Barta's bound for the XXZ model on an 11-site fragment of the simple cubic lattice

For 11 spins 1/2, H = Σ (SᵢˣSⱼˣ + SᵢʸSⱼʸ + 0.5 SᵢᶻSⱼᶻ) over 15 bonds: 1–2, 1–4, 2–6, 3–4, 3–7, 4–6, 4–9, 5–6, 5–10, 6–11, 7–9, 8–9, 8–10, 9–11, 10–11. Bound the lowest energy E with total Sᶻ = 1/2, and the step from E to the lowest energy with Sᶻ = 3/2.

Bounds are rounded outwards (lower ones down, upper ones up) unless marked “about”, and the stars' minima are rounded down. Errors and the step's range come from the printed bounds.

Rotating the sublattice {1,3,6,9,10} by π about z (Marshall) makes every exchange element −1/2, so E ≥ min Hψ/ψ for any ψ > 0 on the 462 configurations with 5 spins down. If a counts antiparallel bonds, ψ = 1 has Hψ/ψ = 1.875 − 0.75a. As a is at most 15 and averages 15×2×5×6/(11×10) = 90/11, −9.375 ≤ E ≤ −4.261.

Take ψ = tᵃ with t = 1.21. Exchanging an antiparallel bond's spins adds −½t^(the change in a) to the diagonal energy. The worst configuration at each a:
a | configurations | down spins of the worst | Hψ/ψ
15 | 1 | {1,3,6,9,10} | −1.875 − ½(2t⁻² + 2t⁻³ + 7t⁻⁴ + 2t⁻⁵ + 2t⁻⁶) ≥ −5.460
13 | 6 | {2,3,6,9,10} | −1.375 − ½(t² + 4t⁻² + 3t⁻³ + 4t⁻⁴ + t⁻⁵) ≥ −5.446
12 | 4 | {2,4,7,10,11} | −1.125 − ½(2t + 2t⁻¹ + 4t⁻² + 4t⁻⁴) ≥ −5.461
11 | 42 | {1,3,6,8,11} | −0.875 − ½(t + 4 + t⁻¹ + 5t⁻²) ≥ −5.601
10 | 36 | {1,6,7,10,11} | −0.625 − ½(t³ + t + 4 + t⁻¹ + 3t⁻²) ≥ −5.554
9 | 100 | {2,3,6,8,11} | −0.375 − ½(3t² + t + 4 + t⁻¹) ≥ −5.590
8 | 107 | {4,5,6,8,9} | −0.125 − ½(4t² + 4t) ≥ −5.474
7 | 93 | {2,6,7,9,11} | 0.125 − ½(t⁴ + 6t²) ≥ −5.340
6 | 54 | {1,3,4,5,6} | 0.375 − ½(t⁶ + 2t³ + t² + 2) ≥ −4.698
5 | 10 | {1,2,5,8,10} | 0.625 − ½(3t⁴ + 2t²) ≥ −4.055
4 | 9 | {2,5,6,10,11} | 0.875 − ½(t⁶ + t⁵ + t³ + t²) ≥ −3.609
So E ≥ −5.601. Raising t worsens the row a = 9, and lowering it a = 11. Numerically, those values of a hold 20% and 28% of the true state's weight.

For comparison, a star of d bonds with Sᶻ = m has its lowest level at −Δ/4 − ½√((d+1)²/4 + (Δ² − 1)m²) if |m| ≤ (d − 1)/2, where Δ = 0.5 is the zz coupling. Its polarized states, at Δd/4, lie higher. H is the sum of the stars of 2, 3 and 4 bonds around {1,3,6,9,10}, with the minima −0.125 − ½√(1.5² − 0.75×0.5²), −0.125 − 4/4 and −0.125 − ½√(2.5² − 0.75×0.5²), so E ≥ −2×0.844 − 1.125 − 2×1.357 = −5.527.

The eigenvector certifies −5.03249 ≤ E ≤ −5.03248. Barta's and Rayleigh's bounds, each optimized, with parameters counted after symmetry and errors relative to that upper end:
  tᵃ (1 parameter): −5.597 (11%) and −4.875 (3.1%)
  a factor per bond and site (14 parameters): −5.450 (8.3%) and −4.963 (1.4%)
  + pairs at distance 2 (26 parameters, 0.1 s): −5.230 (3.9%) and −5.018 (0.29%)
  + all pairs (30 parameters): −5.187 (3.1%) and −5.0226 (0.20%)
Rayleigh's best t is about 1.274, and at its unrounded value Barta's bound is about −6.1.

With 4 spins down, such functions give [−4.67, −4.503]. So by them alone the step lies between −4.67 + 5.0226 = 0.3526 and −4.503 + 5.187 = 0.684. That sector's eigenvector certifies [−4.51372, −4.51371], and the two eigenvectors narrow the difference to [0.51876, 0.51878].